Replacing the long-range repulsion in an acyclic C₁₂H₁₄ non-Kekulé diradical by a short-range lower bound

The molecule is C₁₂H₁₄, with the SMILES [CH2]C(=C)C(=C)C=C([CH2])C(=C)C=C. Its 12 carbons, numbered in that order, have one π orbital each, and the 11 bonds are 1–2–3, 4–5, 6–7–8, 9–10, 11–12, 2–4, 4–6, 7–9 and 9–11. The Hamiltonian is H = −t Σ hᵢⱼ + U Σ nᵢ↑nᵢ↓ + Σ Vᵢⱼ(nᵢ − 1)(nⱼ − 1), where hᵢⱼ = Σσ (c†ᵢσ cⱼσ + h.c.) hops along a bond. Here t = 2.4 eV and U = 11.26 eV. The geometry is idealized as flat, with bonds of 1.4 Å and 120° angles; 1–2–4–5, 2–4–6–7, 4–6–7–9, 6–7–9–11 and 7–9–11–12 are trans. The last sum has each pair of atoms once. At r Å apart, Vᵢⱼ is Ohno's form U/√(1 + (Ur/14.4)²) rounded to 0.01 eV, which at the shortest distances gives 7.59 eV at 1.40 Å, 5.25 eV at 2.425 Å and 4.68 eV at 2.80 Å.

E₀ is the lowest energy of this finite Pariser–Parr–Pople model with 12 π electrons. How much of the repulsion can a short-range model keep, while staying below it as an operator?

Bounds are rounded outwards (lower ones down, upper ones up), and the uniform repulsion W is rounded down. Errors come from the printed numbers.

Up to one-body terms the repulsion is ½Σᵢⱼ Vᵢⱼnᵢnⱼ, with Vᵢᵢ = U. Some of its rows are:
atom 1: 11.26, 7.59, 5.25, 5.25, 3.67, 4.68, 3.28, 2.77, 2.77, 2.87, 2.20, 1.92
atom 2: 7.59, 11.26, 7.59, 7.59, 5.25, 5.25, 3.67, 3.28, 2.87, 2.77, 2.31, 1.95
atom 3: 5.25, 7.59, 11.26, 5.25, 4.68, 3.67, 2.87, 2.77, 2.31, 2.20, 1.95, 1.67
atom 4: 5.25, 7.59, 5.25, 11.26, 7.59, 7.59, 5.25, 4.68, 3.67, 3.28, 2.87, 2.31
atom 5: 3.67, 5.25, 4.68, 7.59, 11.26, 5.25, 4.68, 5.25, 3.28, 2.77, 2.77, 2.20
atom 6: 4.68, 5.25, 3.67, 7.59, 5.25, 11.26, 7.59, 5.25, 5.25, 4.68, 3.67, 2.87

Put xᵢ = nᵢ − 1, so that Σxᵢ = 0; all eigenvalues below are on such neutral vectors. If V − W is positive semidefinite on them, dropping ½x·(V − W)x can only lower the energy. This is Onsager's argument, and it leaves the repulsion W and a one-body potential. The simpler model's ground state, tried in the full H, also gives an upper bound. A uniform on-site W can be as large as V's least eigenvalue, 1.744 eV, whose charge pattern is (0.12, −0.31, 0.10, 0.42, −0.14, −0.39, 0.49, −0.17, −0.43, 0.18, 0.21, −0.08). With W = 1.74 eV, the dropped term's mean in H's numerical ground state is spread over V's eigenvectors as follows.

eigenvalue v | ⟨x²⟩ along it | ½(v − 1.74)⟨x²⟩
1.744 | 0.6674 | 0.001
1.954 | 0.6272 | 0.067
2.751 | 0.5926 | 0.300
3.369 | 0.4981 | 0.406
4.263 | 0.4866 | 0.614
5.203 | 0.2977 | 0.515
6.427 | 0.2292 | 0.537
6.889 | 0.1730 | 0.445
8.613 | 0.1781 | 0.612
12.367 | 0.0620 | 0.329
22.100 | 0.0284 | 0.289

A small semidefinite program then chooses, for each of three ranges, a W that is positive semidefinite on neutral vectors and makes that mean nearly least, and V − W ⪰ 0 is checked exactly after rounding. The longest-ranged W is not shown. The table has each entry where some W isn't 0.

atom or pair | V | W on-site | W up to one bond
1 | 11.26 | 5.62 | 4.79
2 | 11.26 | 0.18 | 3.75
3 | 11.26 | 5.33 | 5.37
4 | 11.26 | 1.56 | 4.36
5 | 11.26 | 3.29 | 4.37
6 | 11.26 | 1.66 | 4.05
7 | 11.26 | 1.22 | 3.29
8 | 11.26 | 3.95 | 4.15
9 | 11.26 | 0.23 | 3.07
10 | 11.26 | 4.72 | 4.41
11 | 11.26 | 1.70 | 5.65
12 | 11.26 | 3.90 | 7.21
1–2 | 7.59 | 0 | 1.09
2–3 | 7.59 | 0 | 1.33
2–4 | 7.59 | 0 | 1.19
4–5 | 7.59 | 0 | 1.49
4–6 | 7.59 | 0 | 1.29
6–7 | 7.59 | 0 | 1.13
7–8 | 7.59 | 0 | 0.93
7–9 | 7.59 | 0 | 0.82
9–10 | 7.59 | 0 | 0.49
9–11 | 7.59 | 0 | 1.19
11–12 | 7.59 | 0 | 3.06

Each interacting model's energy is certified by Barta's inequality in Lieb's cone of spin-reflection-positive states, in about 16 s. The best determinant found, which breaks spin symmetry with |n↑ − n↓| up to 0.69, gives −21.484 eV, which is 1.494 eV above the last row's upper bound. Errors are measured from that bound, as shares of this correlation energy.

W | largest eigenvalue of V − W | dropped term's mean in H's state | Σ⟨nᵢ↑nᵢ↓⟩ in the simpler model | E₀ ≥ | E₀ ≤ | lower bound's error
none (Hartree) | 22.10 | 7.457 | degenerate | −32.387 | – | 630%
uniform on-site | 20.36 | 4.115 | 2.40 | −27.872 | −21.986 | 328%
on-site | 19.67 | 2.771 | 2.15 | −26.180 | −22.450 | 214%
up to one bond | 15.13 | 1.373 | 2.06 | −24.474 | −22.833 | 100%
up to two bonds | 11.78 | 0.830 | 2.00 | −23.868 | −22.908 | 60%
all of V | 0.00 | 0.000 | 1.92 | −22.979 | −22.978 | –

Cutting V off in the fluctuations x, while keeping the one-body potential, isn't safe. Taking U alone or U and the bonds' Vᵢⱼ as W leaves least eigenvalues of −9.52 and −11.37 eV in V − W, and gives energies of about −13.274 and −26.006 eV, the first of which is above E₀.